Second-order bounds on the spatial extent of NaS

NaS has a bond of 2.49 Å, with z pointing from Na to S. Ĥ is the Coulomb Hamiltonian of 7 electrons (20 more are frozen) in 9 orbitals: 7σ² 8σ² 3π³ of Hartree–Fock (ROHF) in cc-pVTZ, and the 5 virtual combinations with the largest summed exchange integrals with them. Its rounded integrals define a finite-basis problem, not the continuum one. Energies are in Eh, with totals counted from E(ROHF) = −559.416 Eh. The spin-averaged Fock levels are 7σ −0.775 (90% on S), 8σ −0.303 (94% on S), 3π −0.286/−0.124, 4π 0.923/0.929, 9σ 0.927 and 1δ 0.949/0.951. Percentages are uncertified weights of orbitals on atoms and, below, of vectors in excitations i → a of the ROHF determinant (only the largest are listed).

ψ is the lowest of 1512 ²B₂ states (in C₂v), and A is the spatial extent, Σr² over the 7 active electrons, about the centre of nuclear charge (in a₀²). Operators are projected on these states. Enclose ⟨A⟩ in ψ with a width quadratic in the error of the trial states φ: configuration interaction truncated by excitation rank. A sharp floor under the second level may be used. Bounds are rounded outwards. Widths are taken from the printed bounds; other table entries, intermediate steps and diagnostics use unrounded values.

As exceptions, shares of the width and ratios quoted in the text come from the printed numbers. The bound s on the sine of φ's angle to ψ is rounded up.

The one-electron matrix of A has the rounded eigenvalues 3.24, 4.99, 5.23, 6.66, 6.67, 6.8, 10.7, 10.99, 13.33. Filling the unrounded ones from either end with 4 up spins and 3 down spins gives A₋ = 33.5 ≤ A ≤ A₊ = 76.9. The second ²B₂ level (76% 3π → 4π), rounded down, is β = 0.682. A verified Cholesky factorization of Ĥ − β plus a rank-one term proves that only ψ lies below it (this step needs the whole matrix, and is not timed below). Let E and a be the means in φ, r = (Ĥ − E)φ, σ = ‖r‖ and f = (A − a)φ. By Temple and Eckart, the sine of φ's angle to ψ is at most s = σ/√(σ² + (β − E)²).

For x ⊥ φ, subtracting [Ĥ, |x⟩⟨φ| − |φ⟩⟨x|] from A leaves ⟨A⟩ unchanged since ψ is an eigenstate (the hypervirial theorem). In φ, the mean becomes a′ = a − 2⟨r, x⟩ and the spread ρ = ‖f − Kx‖, where K is Ĥ − E projected off φ. Splitting ψ along and across φ then puts ⟨A⟩ between a′ ∓ 2sρ + s²(A∓ − a′ ∓ 2σ‖x‖), and solving Kx ≈ f removes the term linear in s.

CISDT has E = −0.0747 and σ = 0.06333, so s = 0.06333/√(0.06333² + 0.7567²) ≈ 0.0835. It has a = 60.654, ‖f‖ = 5.590 and ⟨r, f⟩ = −0.000196. On f, K has mean 1.0756 and root mean square 1.0951, so the best multiple is x = (1.0756/1.0951²) f = 0.897 f, with ρ = 5.590×√(1 − (1.0756/1.0951)²) ≈ 1.05. With x minimizing ρ among m vectors f, Kf, …:
m | ms | ρ | ‖x‖ | a′ | 2sρ | lower | upper
0 | – | 5.59 | 0 | 60.654 | 0.932 | 59.5 | 61.7
1 | 9 | 1.05 | 5.01 | 60.654 | 0.175 | 60.28 | 60.95
2 | 21 | 0.398 | 5.25 | 60.645 | 0.0663 | 60.38 | 60.83
4 | 43 | 0.0596 | 5.30 | 60.651 | 0.00993 | 60.44 | 60.78
8 | 66 | 0.00478 | 5.30 | 60.651 | 0.000797 | 60.45 | 60.77
16 | 98 | 1.91×10⁻⁵ | 5.30 | 60.651 | 3.19×10⁻⁶ | 60.45 | 60.77

At m = 4 the bounds are 60.651 − 0.00993 − 0.00696×(27.15 + 0.67) and 60.651 + 0.00993 + 0.00696×(16.25 + 0.67). The two terms in ρ are then 5.8% of the width, against 85% at m = 0. The last x is 49% 3π → 4π and 45% 8σ → 9σ, and its largest contributions to a′ − a are −0.00064 (8σ² 3π² → 4π² 1δ²), −0.00023 (8σ 3π³ → 4π 1δ³) and −0.00018 (7σ 8σ 3π → 4π 1δ²).

Diagonalization gives 60.6484693, from which these errors are counted. Each row uses the first m within 15% of its best width, and the last column divides its width by 0.132, the distance from ROHF's 60.780 to the uncertified true 60.648 (A₋ or A₊ marks a bound no better than that):
φ | dimension | σ | s | error of a | of the last a′ | width at m = 0 | m used | lower | upper | relative width
ROHF | 1 | 0.393 | 0.500 | 0.13 | 0.15 | 25 | 2 | 52 | 67 | 110
CIS | 12 | 0.374 | 0.477 | 0.13 | 0.15 | 23 | 2 | 53 | 66 | 98
CISD | 105 | 0.0911 | 0.120 | 0.015 | 0.0043 | 3.4 | 4 | 60.23 | 60.92 | 5.2
CISDT | 447 | 0.0633 | 0.0835 | 0.0055 | 0.0024 | 2.2 | 4 | 60.44 | 60.78 | 2.6
CISDTQ | 1002 | 0.0101 | 0.0133 | 0.00022 | 3.7×10⁻⁵ | 0.31 | 8 | 60.6435 | 60.6515 | 0.061
CISDTQ5 | 1389 | 0.00340 | 0.00450 | 1.5×10⁻⁵ | 3.3×10⁻⁶ | 0.11 | 8 | 60.64789 | 60.64884 | 0.0072
CISDTQ56 | 1502 | 5.60×10⁻⁵ | 7.40×10⁻⁵ | 2.0×10⁻⁷ | <10⁻⁸ | 0.0017 | 16 | 60.6484691 | 60.6484695 | 3.0×10⁻⁶

From CIS to CISDTQ56, s falls 6400-fold, the plain width 14000-fold and the corrected one 3.2×10⁷-fold. The ROHF value, 60.77986237, is first excluded by CISDT, and CISDTQ56 proves that correlation in this space lowers ⟨A⟩ by 0.1313928 to 0.1313933 a₀². Of the uncertified shift, −0.132, changes of occupation (chiefly 7σ −0.016, 8σ −0.024, 3π −0.025, 4π +0.026 and 1δ +0.025) supply −0.135. The other 0.003 is off-diagonal, A_pq times the density matrix, with its largest terms from 7σ–8σ (2×3.85×(−0.00178) ≈ −0.014), 3π–4π (2×2.57×0.00209 ≈ 0.011) and 8σ–9σ (2×3.03×0.000971 ≈ 0.0059).

Changing Na–S from 2.49 Å, with new orbitals, CISDTQ56 gives:
Na–S | ROHF | range | s | m | ρ | a′ | lower | upper
2.20 Å | 55.26 | [29.7, 69.2] | 3.4×10⁻⁵ | 16 | 7.6×10⁻⁶ | 55.1152887 | 55.1152886 | 55.1152888
2.90 Å | 69.92 | [39.7, 89.5] | 0.00012 | 16 | 1.0×10⁻⁵ | 69.8030592 | 69.8030588 | 69.8030595
3.40 Å | 83.08 | [48.6, 107.2] | 0.00013 | 16 | 1.2×10⁻⁵ | 82.9680615 | 82.9680609 | 82.9680619
4.00 Å | 101.68 | [61.7, 131.4] | 0.00012 | 16 | 1.3×10⁻⁵ | 101.5805074 | 101.5805068 | 101.5805079

So ⟨A⟩ rises at each step from 2.20 Å to 4.00 Å.